Bosons at fillings 2/3, 1 and 4 of the lowest Landau level, with V₀ = 1 and V₄ = 1

Spinless bosons on the infinite plane are confined to the lowest Landau level, with ν particles per flux quantum. A pair with relative angular momentum m costs Vₘ, with V₀ = 1 and V₄ = 1, and all others zero. We bound e, the least energy per particle, in this projected model.

Bounds are rounded outwards: lower ones down, and upper ones (the trial states' energies) up. Gaps and percentages come from the printed numbers.

The guiding centres Rⱼ have a structure factor s = ⟨|Σⱼ exp(ik·Rⱼ)|²⟩/N ≥ 0, averaged over angles and without the mean density's peak. Write x = k² and [f] = ∫s f exp(−x/2) dx. A particle has on average aₘ = 2ν − 2(−1)ᵐ + [Lₘ] ≥ 0 partners of relative angular momentum m, with Laguerre's Lₘ(x). The statistics make aₘ = 0 for odd m. With U = L₀ + L₄ = 2 − 4x + 3x² − (2/3)x³ + (1/24)x⁴, e = ½ΣVₘaₘ = 2ν − 2 + [U]/2. Since s ≥ 0, any W ≤ U has [W] ≤ [U]. A certificate is a W whose moment the constraints bound from below. Interval arithmetic proves each inequality for all x > 0.

ν = 2/3. No short certificate was found that gains much.

ν = 1.
W = −0.17L₁ + 0.02L₃ + L₄ = 0.85 − 3.89x + 6.06x²/2 − 4.02x³/6 + x⁴/24 ≤ U

x | 0.5 | 1 | 2 | 4 | 7.4 | 10 | 15
U | 0.669 | 0.375 | 1.333 | 2.000 | −8.525 | 12.00 | 476
W | −0.419 | −0.638 | 0.497 | 1.557 | −8.569 | 11.62 | 472

So [W] = 2.3 − 1.7ν + a₄, and e ≥ 0.3.

ν = 4. Use the same certificate.

So [W] = 2.3 − 1.7ν + a₄, and e ≥ 6 − 2.25 = 3.75.

From above, a condensate with one vortex in each cell of area 2π has e = νΣU(G²) exp(−G²/2), over all reciprocal vectors. The triangular lattice's first shells, of six each, have G² = 4π/√3 times 1, 3 and 4, where U = −8.258, 3813 and 15670. The table sums all shells, unrounded. Laughlin's 1/p state has aₘ = 0 for m < p, so its energy is at most the largest that the constraints then allow.

State | ν = 2/3 | ν = 1 | ν = 4
triangular vortex lattice | 0.774 | 1.16 | 4.64
square vortex lattice | 1.539 | 2.31 | 9.24
domains of Laughlin's 1/2 and a vortex lattice | 1.300 (lattice at ν = 3/4) | 1.64 (lattice at ν = 5/4) | –

Optimized lower bounds follow, first from the pair constraints up to a given m, and last with one group of them left out.

Constraints | ν = 2/3 | ν = 1 | ν = 4 | Time
m ≤ 4 | 0 | 0.31 | 3.78 | 0.01 s
m ≤ 5 | 0 | 0.35 | 3.82 | 0.02 s
m ≤ 7 | 0 | 0.35 | 3.82 | 0.02 s
m ≤ 11 | 0 | 0.35 | 3.83 | 0.03 s
m ≤ 15 | 0 | 0.35 | 3.83 | 0.04 s
m ≤ 19 | 0 | 0.35 | 3.83 | 0.06 s
m ≤ 19 without the statistics' zeros | 0 | 0 | 3.30 | –
m ≤ 19 without aₘ ≥ 0 | −2.432 | −2.12 | 0.70 | –

With gaps relative to the best trial energy:
At ν = 2/3, 0 ≤ e ≤ 0.774 (100%); these constraints give only the trivial lower bound.
At ν = 1, 0.35 ≤ e ≤ 1.16 (70%).
At ν = 4, 3.83 ≤ e ≤ 4.64 (17%).

The first amplitudes at the relaxations' optima are uncertified, and 0 means under 0.0005. They're left out for ν = 2/3.

m | 0 | 2 | 4 | 6
ν = 1: aₘ with pair constraints | 0.72 | 7.38 | 0 | 4.36
in the best trial state | 2.32 | 6.13 | 0 | 8.57
ν = 4: aₘ with pair constraints | 7.66 | 25.85 | 0 | 29.04
in the best trial state | 9.28 | 24.53 | 0 | 34.28